A moment hierarchy for spins 1/2 on a polyhedron of 6 triangles, 6 quadrilaterals and 6 pentagons

All 20 sites have spin s = 1/2. H = Σ J Sᵢ·Sⱼ over 36 bonds:
J = 1 on the path 1–2–…–20, 1–4, 1–16, 2–17, 3–18, 4–6, 5–7, 5–20, 6–14, 7–10, 8–13, 9–12, 11–19, 11–20, 13–15, 14–16, 15–19, 18–20
It has 1,048,576 states and 12 site symmetries. Enclose its ground-state energy E₀.

Bounds are rounded outwards (lower ones down, upper ones up). Gaps and percentages come from the printed bounds.

Luttinger–Tisza. As a matrix, J + diag(μ) ⪰ 0 for μ = 3 on {1,2,3,4,7…13,16,17,18} and 2 on {5,6,14,15,19,20}. Then H + ½Σ μSᵢ² is a sum of squares, and E₀ ≥ −½Σ μ s(s+1) = −½(14×3×0.75 + 6×2×0.75) ≥ −20.250. With s² instead, unentangled states have ⟨H⟩ ≥ −6.750.

Or split H into solvable pieces and their symmetry images, and add up the minima. S(A) sums the spins on the sites A:
  S₁·S(2,4,16) ≥ −(1/2)×(3/2 + 1) = −1.25 [6 images]
  0.5 S₅·S(4,7,20) ≥ −0.5×(1/2)×(3/2 + 1) = −0.625 [6 images]
  0.25 S(4,5,6)² ≥ 0.25×(1/2)×(3/2) = 0.1875; likewise S(5,6,7)², S(11,19,20)², S(13,14,15)², S(14,15,16)² and S(18,19,20)²
Pairs in several pieces get their full J: 2×0.5 = 1 on 4–5, 5–6, 5–20 (and pairs equivalent by symmetry). Subtract the squares' s(s+1) terms, 4.5×0.75 = 3.375. So E₀ ≥ −6×1.25 − 6×0.625 + 6×0.1875 − 3.375 = −13.5. Luttinger–Tisza's optimum would make S₁·S(2,4,16) ≈ −2.2, below its minimum.

Singlets on 1–16, 2–17, 3–18, 4–6, 5–20, 7–10, 8–13, 9–12, 11–19, 14–15 give E₀ ≤ −10×0.75 = −7.5.

Matrix-product states of spin 0 keeping 10, 30 and 100 multiplets (2 s) certify E₀ ≤ −10.773, −10.789 and −10.789. From below, minimize ⟨H⟩ over moments that obey ⟨O†O⟩ ≥ 0 for O in a growing span of operators, and two commutator conditions that any ground state meets. Quadratics are Sᵢ·Sⱼ, Sᵢ×Sⱼ and the symmetric traceless tensors SᵢᵃSⱼᵇ. Gaps are relative to the best trial energy, −10.789:
  the identity and the 20 spins, which is Luttinger–Tisza with the best μ (26 moments, <0.1 s): E₀ ≥ −20.250, gap 88%
  + quadratics on the 36 bonds (184 moments, 0.2 s): E₀ ≥ −11.774, gap 9.1%
  + quadratics on 99 pairs within distance 2 (858 moments, 1 s): E₀ ≥ −11.569, gap 7.2%
  + quadratics on all 190 pairs (1342 moments, 6 s): E₀ ≥ −11.242, gap 4.2%
  + ⟨[H, Sᵢ·Sⱼ×Sₖ]⟩ = 0 (1342 moments, 5 s): E₀ ≥ −11.216, gap 4.0%
  + ⟨[O†, [H, O]]⟩ ≥ 0 (1342 moments, 18 s): E₀ ≥ −11.160, gap 3.4%
  + Sᵢ(Sⱼ·Sₖ) and Sᵢ·Sⱼ×Sₖ on connected sites (4253 moments, 67 s): E₀ ≥ −10.923, gap 1.2%
So −0.5462 ≤ E₀/20 ≤ −0.5394. Entanglement gains at least −6.75 + 10.789 = 4.039, and the enclosure's width, 0.134, is 3.3% of that.

The quadratics gain 9.008 in reaching −11.242. That bound falls to −11.486 (3% of the gain lost) without Sᵢ·Sⱼ, falls to −11.539 (3% of the gain lost) without Sᵢ×Sⱼ and falls to −11.257 (under 1% of the gain lost) without the tensors.

Uncertified mean ⟨Sᵢ·Sⱼ⟩ in the last relaxation (trial state in brackets), for 75 of the 190 pairs:
  distance 1: −0.396 (−0.395) on 6 pairs like 1–2, −0.384 (−0.393) on 12 pairs like 1–4, −0.167 (−0.142) on 12 pairs like 4–5, −0.250 (−0.328) on 3 pairs like 5–6, −0.394 (−0.336) on 3 pairs like 5–20
  distance 2: 0.213 (0.214) on 6 pairs like 1–3, 0.069 (0.065) on 12 pairs like 1–5
  distance 3: −0.069 (−0.080) on 12 pairs like 1–7
  distance 4: 0.048 (0.059) on 3 pairs like 1–8
  distance 5: −0.043 (−0.058) on 6 pairs like 1–9
The pieces' gap of 25% arises as the trial state's unrounded correlations give S₁·S(2,4,16) ≈ −1.18 against −1.25, 0.5 S₅·S(4,7,20) ≈ −0.31 against −0.625 and 0.25 S(4,5,6)² ≈ 0.26 against 0.1875.

With ⟨H⟩ at most the trial energy, quadratics and commutators certify that in any ground state ⟨Sᵢ·Sⱼ⟩, averaged over the 12 pairs like 4–5, is in [−0.326, −0.087], out of [−0.75, 0.25]. Likewise S(S+1) ≤ 2.9, so the total spin is at most 1.